Bounds on the charge gap of a ring of 5 sites in the Hubbard model

The five sites have one orbital each, and the five bonds are 1–2–3–4–5 and 1–5. The Hamiltonian is H = −t Σ hᵢⱼ + U Σ nᵢ↑nᵢ↓, where hᵢⱼ = Σσ (c†ᵢσ cⱼσ + h.c.) hops along a bond. Here t = 1 and U = 4, so energies are in units of t.

E(N) is the lowest energy of this finite lattice model with N electrons and any spin. We bound Δ = E(6) + E(4) − 2E(5).

Bounds are rounded outwards (lower ones down, upper ones up). Differences and percentages come from the printed numbers.

The one-electron levels are −2, −0.618 (twice) and 1.618 (twice), so five free electrons leave an open shell, with three in the two orbitals at −0.618.

energy | N = 4 | N = 5 | N = 6 | second difference
free electrons | −5.236 | −5.854 | −6.472 | 0.000
least interaction energy | 0 | 0 | 4 | 4
best determinant found (upper bounds) | −2.994 | −1.965 | 0.671 | 1.607
numerical eigenvector (upper bounds) | −3.582 | −2.600 | −0.286 | 1.332

The numerical eigenvectors have spins 1, 1/2 and 0. To prove Δ > 0, lower bounds on E(4) and E(6) must add up to more than 2×(−2.600) = −5.200. For each N we minimize ⟨H⟩ over moments for which ⟨A†B⟩ is a positive semidefinite matrix and ⟨A†(Σnᵢ − N)⟩ = 0, averaging over the 10 permutations of the sites that preserve H, and verify the dual solution in interval arithmetic. For N = 5 every multiplet has a member with total Sᶻ = ½, so that is fixed too. At odd N, operators that lead to an impossible sector are set to annihilate the state. Rung 0 draws A and B from 1, cᵢσ, nᵢ, nᵢ↑nᵢ↓, cᵢ↑cᵢ↓ and the spins Sᵢ, and each later rung adds a family, all together with adjoints, spin-rotated images and i ↔ j.

rung | added | most moments | seconds | E(4) ≥ | E(5) ≥ | E(6) ≥ | Δ ≥ | Δ ≤
0 | – | 23 | 0.07 | −5.237 | −5.855 | −2.473 | −2.510 | 7.842
1 | nᵢ↓cᵢ↑ on the 5 sites | 31 | 0.07 | −4.394 | −3.141 | −0.570 | 0.236 | 2.414
2 | Sᶻᵢcⱼ↑ + S⁻ᵢcⱼ↓ on the 5 bonds | 56 | 0.1 | −3.866 | −2.872 | −0.387 | 0.947 | 1.876
3 | Sᶻᵢcₖ↑ + S⁻ᵢcₖ↓ on the 5 pairs i, k two bonds apart | 91 | 0.2 | −3.781 | −2.740 | −0.343 | 1.076 | 1.612
4 | nᵢcⱼ↑ on the 5 bonds | 128 | 0.5 | −3.743 | −2.734 | −0.321 | 1.136 | 1.600
5 | c†ⱼ↓cᵢ↑cᵢ↓ on the 5 bonds | 173 | 0.6 | −3.723 | −2.716 | −0.302 | 1.175 | 1.564
6 | c†ᵢσ cⱼσ′ and cᵢσ cⱼσ′ on the 5 bonds | 193 | 0.7 | −3.723 | −2.701 | −0.302 | 1.175 | 1.534
7 | the spin-½ parts of c†cc, one factor per site, on the 5 connected triples | 288 | 1.9 | −3.614 | −2.652 | −0.287 | 1.299 | 1.436

Rung 1 is the first to prove Δ > 0. By the last, five electrons are favoured over both 4 and 6 for every chemical potential between −2.600 + 3.614 = 1.014 and −0.287 + 2.600 = 2.313. Rung 4 shows that the determinants' 1.607 is too high. The last brackets on the three energies are 0.032, 0.052 and 0.001 wide, which makes that on Δ 0.137 wide, or 10% of the trial states' |Δ|.

Rung 7 gives these bounds when it is told less about the sector.

rung 7 with | E(4) ≥ | E(5) ≥ | E(6) ≥ | Δ ≥ | Δ ≤
no condition on Sᶻ | −3.614 | −2.722 | −0.287 | 1.299 | 1.576
only ⟨Σnᵢ⟩ = N | −3.615 | −2.722 | −0.287 | 1.298 | 1.576

These are some of the last rung's uncertified moments, with the symmetry-averaged trial states' in brackets.

moment | N = 4 | N = 5 | N = 6
⟨n₁⟩ | 0.800 (0.800) | 1.000 (1.000) | 1.200 (1.200)
Σ⟨nᵢ↑nᵢ↓⟩ | 0.235 (0.251) | 0.446 (0.459) | 1.340 (1.341)

Around other electron numbers, rung 7 gives:

N | E(N) ≥ | E(N) ≤ | Δ ≥ | trial Δ | Δ ≤
2 | −3.583 | −3.582 | – | – | –
3 | −3.696 | −3.684 | 0.171 | 0.204 | 0.228
4 | −3.614 | −3.582 | 0.816 | 0.880 | 0.944
5 | −2.652 | −2.600 | 1.299 | 1.332 | 1.436
6 | −0.287 | −0.286 | 1.994 | 2.051 | 2.053
7 | 4.074 | 4.079 | 0.318 | 0.320 | 0.330
8 | 8.763 | 8.764 | – | – | –